Densest packings on the three-layer fcc(111) film that avoid given separations

The infinite three-layer fcc(111) film consists of the integer points (x, y, z) with x − y ≡ z mod 3 and z = 0, 2 (type A) or 1 (type B), with metric R² = x² + xy + y² + 2z². Each site has an occupation n = 0 or 1. Pairs fall into symmetry classes, and no two particles may form a pair of an excluded class.

class | R² | example | pairs per site
1 | 3 | (0,0,0) to (1,1,0), A–A | 2
1″ | 3 | (1,0,1) to (0,2,1), B–B | 1
3 | 9 | (0,0,0) to (2,1,1), A–B | 4
3″ | 9 | (0,0,0) to (0,1,2), A–A, Δz = ±2 | 1

Bound the greatest density θ of this hard-core gas, over all configurations, when the excluded classes are {1, 1″}, {1, 1″, 3} or {1, 1″, 3, 3″}.

An inequality that holds in every state of a small cluster can be averaged over all the cluster's symmetry images. That makes it a linear constraint on θ = ⟨n⟩ in any configuration, periodic or not. Below, a, b, c, … are the values on a cluster's sites, in order, and brackets give the classes of their pairs. In terms of the densities on each type of site, θ = (2θ_A + θ_B)/3.

Excluding {1, 1″}.
On the equilateral triangle a (2,−1,0), b (0,0,0), c (1,1,0) [types AAA; all pairs excluded], only one particle fits, so 1 − 3θ_A ≥ 0. Hence θ ≤ 5/9.
On the equilateral triangle a (1,0,1), b (2,1,1), c (0,2,1) [types BBB; all pairs excluded], only one particle fits, so 1 − 3θ_B ≥ 0. With the constraints so far, θ ≤ 1/3.
With particles only where 3x + z ≡ 0, 4, 5 mod 9 (9-site cell), θ = 1/3 is attained.

Excluding {1, 1″, 3}.
On a (2,−1,0), b (3,0,0), c (1,1,0), d (2,2,0), e (0,3,0), f (1,0,1), g (−1,1,1), k (0,2,1) [types AAAAABBB], add these lines, whose means follow the arrows:
  −(a + b + c + d + e) → −5θ_A
  −(f + g + k) → −3θ_B
Over 21 allowed states the least sum is −2, so 2 − 5θ_A − 3θ_B ≥ 0. With the constraints so far, θ ≤ 7/27.
On a (2,−1,0), b (3,0,0), c (1,1,0), d (2,2,0), e (0,3,0), f (1,0,1), g (−1,1,1), k (0,2,1) [types AAAAABBB], add:
  −2(a + b + d + e) − 4c → −12θ_A
  −(f + k) − 2g → −4θ_B
  cf + ck − (af + ek) → 0, in a further class 1′, with R² = 3
  2cg − (bf + dk) → 0, in a further class 2, with R² = 6
Over 21 allowed states the least sum is −4, so 1 − 3θ_A − θ_B ≥ 0. With the constraints so far, θ ≤ 1/4.
With particles only at (0,0,0), (0,2,1), (2,0,2), with periods (2,2,0), (−2,4,0) (12-site cell), θ = 1/4 is attained.

Excluding {1, 1″, 3, 3″}. The bound θ ≤ 1/4 still holds.
With the same packing, θ = 1/4 is attained.

excluded classes | sites in the largest cluster that the bound uses | upper bound | packing's density | gap relative to that density
{1, 1″} | 3 | 1/3 | 1/3 | 0
{1, 1″, 3} | 8 | 1/4 | 1/4 | 0
{1, 1″, 3, 3″} | 8 | 1/4 | 1/4 | 0